A Delsarte–Yudin test of a cyclic code of length 60 and dimension 7 over GF(2) as a ground state of 1/(r² + 1) on S⁵⁹

N = 128 classical particles lie on the unit sphere in ℝ⁶⁰, and r is the chord between two. The energy E sums 1/(r² + 1) over all 8128 pairs, and E₀ is its minimum. The candidate is the sequences of length 60 over GF(2) that obey the linear recurrence with characteristic polynomial z⁷ + z⁶ + z⁵ + 1, with each symbol replaced by ±1 and the whole vector normalized.

Bounds are rounded outwards (lower ones down, upper ones up). Unlike other decimals, differences from a bound (also as percentages) use its printed value.

Words that differ in w places have the inner product 1 − (1/30)w. The code is linear, and listing it gives each word's partners as 15 at w = 28, 96 at w = 30, 15 at w = 32, 1 at w = 60.

With t = x·y = 1 − r²/2, a pair has f(t) = 1/(3 − 2t). The zonal polynomials of S⁵⁹ are P₁ = t, P₂ = (60t² − 1)/59, P₃ = (62t³ − 3t)/59, P₄ = (3968t⁴ − 372t² + 3)/3599, … Decimals are calculated from unrounded values, and then rounded.
t | partners n | f | P₂ | P₃ | P₄
−1 | 1 | 1/5 | 1 | −1 | 1
−1/15 | 15 | 15/47 | −11/885 | 613/199125 | 0.00039596
0 | 96 | 1/3 | −1/59 | 0 | 3/3599
1/15 | 15 | 15/43 | −11/885 | −613/199125 | 0.00039596
So E/N = ½ Σ n f = 426631/20210. The candidate's structure factors S_k = 1 + Σ n P_k are S₁ = 0, S₂ = 0, S₃ = 0, S₄ = 2.0919, so it's a 3-design. Any configuration's S_k are sums of squares, and for h = Σ c_k P_k,
2E/N = 128c₀ − h(1) + Σ n (f − h) + Σ_(k≥1) c_k S_k.
A bound needs h ≤ f and c₁, c₂, … ≥ 0.

Interpolating f at its own −1, −1/15, −1/15, 0, 0, 1/15, 1/15 gives Newton coefficients 1/5, 6/47, 180/2209, 120/2209, 80/2209, 2400/94987, 72000/4084441, and h = 0.33585676 + 0.22716777 P₁ + 0.15194302 P₂ + 0.10034022 P₃ + 0.06334197 P₄ + 0.037548952 P₅ + 0.0139152 P₆. It proves E₀/N ≥ 21.02977, and misses the candidate by (c₄S₄ + c₆S₆)/2 ≈ 0.0801.

In an ideal 3-design, the 127 partners would have Σt = −1, Σt² = 17/15, Σt³ = −1. Gauss quadrature puts them at the roots of 1005t² + 885t − 2, that is at −0.8829, 0.0023, with weights 1.45, 125.55. Let h touch f nearby. The divided differences of f at −6/7, −6/7, 0, 0 are
order 0: 7/33, 7/33, 1/3, 1/3
order 1: 98/1089, 14/99, 2/9
order 2: 196/3267, 28/297
order 3: 392/9801
Newton's products expand as
t + 6/7 = 6/7 + P₁
(t + 6/7)² = 2209/2940 + (12/7) P₁ + (59/60) P₂
(t + 6/7)²t = 1/35 + (2379/3038) P₁ + (59/35) P₂ + (59/62) P₃
So h = 1096/3267 + (22702/101277) P₁ + (413/3267) P₂ + (11564/303831) P₃. The slack f − h = (392/9801)(t + 6/7)²t²/(3/2 − t) is nonnegative on [−1, 1). Hence E₀/N ≥ (128c₀ − h(1))/2 = (128 × 1096/3267 − 7097/9801)/2, and
21.10840 ≤ E₀/N ≤ 21.10990.

These bounds differ by 0.00150, which is 0.69% of the 0.217 saved over random positions. Of the slack, 11.0% comes from t = −1, 35.7% from t = −1/15 and 53.3% from t = 1/15.

Lower degrees give 21.056 (degree 1, contacts at −0.008) and 21.1059 (degree 2, contacts at −1, 0.001).